Necessary and sufficient conditions for the well e^(−2r) (1 − e^(−r))² to bind

In the continuum in three dimensions, H = −∇² − g v(r) (ħ = 1, mass ½), with v(r) = e^(−2r) (1 − e^(−r))². For angular momenta ℓ = 0, 1, 3, 4, 5, 6 and 15, bound the coupling at which the first bound state appears.

Bounds and their coefficients are rounded outwards (lower bounds down, sufficient couplings up). The table of lower bounds and the errors come from the printed numbers.

With t = ln r and λ = ℓ + ½, a sector binds exactly when some w(t), which stands for √r times the radial function, has ∫(w′² + λ²w²) dt < g∫q w² dt, where q = r²v. Hölder's inequality and the sharp Sobolev inequality on the line then require g^p I(p) ≥ C(2λ)^(2p−1), with I(p) = ∫q^p dt and C = p^p Γ(p)²/((p − 1)^(p−1) Γ(2p)) (Glaser–Martin–Grosse–Thirring). p = 1 is Bargmann's condition.

I(1) = ∫ [r e^(−2r) − 2r e^(−3r) + r e^(−4r)] dr = 1/4 − 2/9 + 1/16 = 13/144 ≈ 0.0902778, so g ≥ 288λ/13
I(5/4) = ∫ r^(3/2) (1 − e^(−r))^(5/2) e^(−5r/2) dr ≈ 0.0410385, so g ≥ 33.174λ^(6/5)
I(3/2) = ∫ r²(1 − e^(−r))³e^(−3r) dr = 2059/108000 ≈ 0.0190648, so g ≥ 35.784λ^(4/3)
I(2) = ∫ [r³e^(−4r) − 4r³e^(−5r) + 6r³e^(−6r) − 4r³e^(−7r) + r³e^(−8r)] dr = 3/128 − 24/625 + 1/36 − 24/2401 + 3/2048 ≈ 0.00428429, so g ≥ 35.282λ^(3/2)
I(3) = ∫ [r⁵e^(−6r) − 6r⁵e^(−7r) + 15r⁵e^(−8r) − 20r⁵e^(−9r) + 15r⁵e^(−10r) − 6r⁵e^(−11r) + r⁵e^(−12r)] dr = 5/1944 − 720/117649 + 225/32768 − 800/177147 + 9/5000 − 720/1771561 + 5/124416 ≈ 0.000236316, so g ≥ 31.232λ^(5/3)
I(4) = ∫ [r⁷e^(−8r) − 8r⁷e^(−9r) + 28r⁷e^(−10r) − 56r⁷e^(−11r) + 70r⁷e^(−12r) − 56r⁷e^(−13r) + 28r⁷e^(−14r) − 8r⁷e^(−15r) + r⁷e^(−16r)] dr ≈ 0.0000138484, so g ≥ 28.128λ^(7/4)
I(6) ≈ 5.18599×10⁻⁸, so g ≥ 24.432λ^(11/6)
p → ∞ is Hardy's bound. q peaks at r ≈ 1.45, where dq/dr = (2r − 2r²)e^(−2r) + (6r² − 4r)e^(−3r) + (2r − 4r²)e^(−4r) vanishes, and q ≤ 0.06778 gives g ≥ 14.753λ².

The resulting lower bounds on g are:
ℓ | p = 1 | 5/4 | 3/2 | 2 | 3 | 4 | 6 | ∞
0 | 11.0 | 14.43 | 14.20 | 12.4 | 9.83 | 8.36 | 6.85 | 3.68
1 | 33.2 | 53.9 | 61.4 | 64.81 | 61.3 | 57.1 | 51.3 | 33.1
3 | 77.5 | 149 | 190 | 231 | 251.9 | 251.9 | 242 | 180
4 | 99.6 | 201 | 265 | 336 | 383.0 | 391.07 | 385.0 | 298
5 | 121 | 256 | 347 | 455 | 535 | 555.6 | 556.2 | 446
6 | 144 | 313 | 434 | 584 | 707 | 744 | 755.61 | 623
15 | 343 | 889 | 1382 | 2153 | 3009 | 3405 | 3717 | 3544

Martin's s-wave condition is g² ∫v dr ∫r²v dr ≥ 1. Here ∫v dr = 1/2 − 2/3 + 1/4 = 1/12 ≈ 0.0833333 and ∫r²v dr = 1/4 − 4/27 + 1/32 = 115/864 ≈ 0.133102, so g ≥ 9.4.

Any trial w gives a sufficient coupling, the left side's integral over the right's. Calogero's has a kink at r = R, and the Sobolev optimizers are smooth.
ℓ = 0: √min(r/R, R/r) with R = 1.4 gives 1/0.061516, or 16.3. √sech(ln(r/1.3)) gives (3π/8)/0.0801315, or 14.71.
ℓ = 1: min(r/R, R/r)^(3/2) with R = 1.4 gives 3/0.035489, or 84.6. sech(3 ln(r/1.4)/2) gives 4/0.0615144, or 65.026.
ℓ = 3: min(r/R, R/r)^(7/2) with R = 1.4 gives 7/0.018142, or 386. sech²(7 ln(r/1.4)/4) gives (56/5)/0.0440862, or 254.05.
ℓ = 4: min(r/R, R/r)^(9/2) with R = 1.4 gives 9/0.014440, or 624. sech³(3 ln(r/1.4)/2) gives (576/35)/0.0420246, or 391.61.
ℓ = 5: min(r/R, R/r)^(11/2) with R = 1.4 gives 11/0.011964, or 920. sech⁵(11 ln(r/1.4)/10) gives (512/21)/0.0433990, or 561.8.
ℓ = 6: min(r/R, R/r)^(13/2) with R = 1.4 gives 13/0.010200, or 1275. sech⁵(13 ln(r/1.4)/10) gives (6656/231)/0.0380728, or 756.81.
ℓ = 15: min(r/R, R/r)^(31/2) with R = 1.4 gives 31/0.0043486, or 7129. sech⁸(31 ln(r/1.4)/16) gives (1015808/12155)/0.0215521, or 3878.

A validated node count gives the true thresholds, and relative errors are measured from the middle of its interval. The table has them for the better upper bound and for the best finite p above. Its last columns share out the latter's loss, unless that is negligible, between the two inequalities, in the true state (uncertified).
ℓ | between | upper bound's error | p | its error | Hölder's share | Sobolev's
0 | 14.541 and 14.542 | 1.2% | 5/4 | 0.77% | 67% | 33%
1 | 64.9646 and 64.9647 | 0.094% | 2 | 0.24% | 83% | 17%
3 | 253.225 and 253.226 | 0.33% | 3 | 0.52% | 59% | 41%
4 | 391.431 and 391.432 | 0.046% | 4 | 0.092% | 70% | 30%
5 | 559.09 and 559.10 | 0.48% | 6 | 0.52% | 55% | 45%
6 | 756.239 and 756.240 | 0.075% | 6 | 0.083% | 61% | 39%
15 | 3857.9 and 3858.0 | 0.52% | 6 | 3.7% | 52% | 48%